A ground-state bootstrap for a spin-½ chain with XX, XZ and ZX terms

Each site n ∈ ℤ has a spin ½, with Pauli matrices Xₙ, Yₙ, Zₙ, and

H = Σₙ [XₙXₙ₊₁ − 0.75 (XₙZₙ₊₁ + ZₙXₙ₊₁)].

Without a trial state, bound ⟨XₙXₙ₊₁⟩ and the energy per site, e, in every translation-invariant ground state.

Bounds are rounded outwards (lower ones down, upper ones up). Widths and percentages come from the printed bounds.

A ground state is stationary and no local operator A can lower its energy, so ⟨[H, A]⟩ = 0 and ⟨A†[H, A]⟩ ≥ 0. Here

[H, Xₙ] = 2i(−0.75Xₙ₋₁Yₙ − 0.75YₙXₙ₊₁),
[H, Yₙ] = 2i(0.75Xₙ₋₁Xₙ + Xₙ₋₁Zₙ − 0.75Zₙ₋₁Zₙ + 0.75XₙXₙ₊₁ + ZₙXₙ₊₁ − 0.75ZₙZₙ₊₁),
[H, Zₙ] = 2i(−Xₙ₋₁Yₙ + 0.75Zₙ₋₁Yₙ − YₙXₙ₊₁ + 0.75YₙZₙ₊₁).

A semidefinite program over locally translation-invariant density matrices on three spins gives only ⟨XₙXₙ₊₁⟩ ≥ −1. Each line adds one equation, or the real part of one inequality, rescaled and with its strings translated to the origin. It was picked for its gain and brevity, from up to 12 violated ones tried at that step. Its value at the previous optimum and the program's new bound follow. Any last steps that gained almost nothing are left out.
- A = 2X₂ + iX₁Y₂: ⟨8X₁X₂ − 21X₁Z₂ − 15Z₁X₂ + 12X₁X₃⟩ ≤ −12 (was 4.00), and now ⟨XₙXₙ₊₁⟩ ≥ −0.797.
- A = Y₁: ⟨3X₁X₂ + 2X₁Z₂ + 2Z₁X₂ − 3Z₁Z₂⟩ = 0 (was −0.68), and now ⟨XₙXₙ₊₁⟩ ≥ −0.777.

Starting afresh from ⟨XₙXₙ₊₁⟩ ≤ 1:
- A = X₂ + 2Z₂ + 2iX₁Y₂: ⟨76X₁X₂ − 59X₁Z₂ − 35Z₁X₂ + 12Z₁Z₂ + 44X₁X₃ − 24X₁Z₃⟩ ≤ −44 (was 120.00), and now ⟨XₙXₙ₊₁⟩ ≤ 0.146.
- A = Y₁: ⟨3X₁X₂ + 2X₁Z₂ + 2Z₁X₂ − 3Z₁Z₂⟩ = 0 (was 0.76), and now ⟨XₙXₙ₊₁⟩ ≤ 0.130.
- A = X₁X₂ + Y₁Y₂ + Z₁Z₂: ⟨4X₁X₂ − 3X₁Z₂ − 3Z₁X₂ − 4X₁X₃ + 3X₁Z₃ + 3Z₁X₃⟩ ≤ 0 (was 4.58), and now ⟨XₙXₙ₊₁⟩ ≤ 0.037.
- A = 2Z₂ + iY₁X₂ − iZ₁Y₂: ⟨24X₁X₂ − 3X₁Z₂ − 3Y₁Y₂ − 15Z₁X₂ + 8Z₁Z₂ − 3X₁X₃ + 4X₁Z₃ − 8Z₁X₃ + 3Z₁Z₃⟩ ≤ −6 (was −3.19), and now ⟨XₙXₙ₊₁⟩ ≤ −0.008.

Starting afresh from e ≤ 1.458:
- A = 2Y₂ − iX₁X₂ − iX₁Z₂: ⟨23X₁X₂ − 20X₁Z₂ + 6Y₁Y₂ − 17Z₁X₂ + 14X₁X₃ − 6X₁Z₃⟩ ≤ −14 (was 48.81), and now e ≤ 0.076.
- A = Y₁X₂ + 2Y₁Z₂ − 2Z₁Y₂: ⟨72X₁X₂ − 43X₁Z₂ − 12Y₁Y₂ − 65Z₁X₂ − 76X₁X₃ + 40X₁Z₃ + 24Z₁X₃ − 12Z₁Z₃⟩ ≤ 0 (was 90.02), and now e ≤ −0.206.
- A = X₂ − 2Z₂ + iZ₁Y₂: ⟨14X₁X₂ − 5X₁Z₂ − 8Z₁X₂ − 6Z₁Z₂ − 5Z₁X₃ + 6Z₁Z₃⟩ ≤ −6 (was 5.56), and now e ≤ −0.323.

The state may be averaged over complex conjugation and over the Pauli strings that commute with H, which settles many equations. With the remaining ones that fit the window (for single strings A within it), and the inequalities of all A on k adjacent spins, the bounds are as follows. Widths are those of e, relative to the estimate |e| ≈ 1.43027 from the trial state below.

spins | k | equations | ⟨XₙXₙ₊₁⟩ | e | width / |e| | time
3 | 2 | 1 | −0.754 to −0.054 | −1.458 to −0.600 | 60% | 0.08 s
4 | 3 | 14 | −0.732 to −0.231 | −1.458 to −0.859 | 42% | 0.3 s
5 | 3 | 40 | −0.730 to −0.316 | −1.4343 to −0.932 | 35% | 0.6 s
6 | 3 | 200 | −0.730 to −0.362 | −1.4343 to −0.995 | 31% | 6 s

A matrix-product state of bond dimension 16 has ⟨XₙXₙ₊₁⟩ = −0.7289 and proves e ≤ −1.43027. On six spins:

conditions | ⟨XₙXₙ₊₁⟩
equations only | −0.740 to 0.740
equations, k = 1 | −0.740 to 0.147
equations, k = 2 | −0.740 to −0.184
equations, k = 3 | −0.730 to −0.362
e ≤ −1.43027 only | −0.767 to −0.665
equations, k = 3, e ≤ −1.43027 | −0.730 to −0.714

The interval from commutators, of width 0.368, is 3.6 times wider than the one from the trial energy, of width 0.102. On six spins positivity alone gives e ≥ −1.4343, and commutators add nothing to these digits. Without a trial state, the best bounds are −0.730 ≤ ⟨XₙXₙ₊₁⟩ ≤ −0.362 and −1.4343 ≤ e ≤ −0.995. They come from the first table's row for six spins. The programs' certificates are not printed.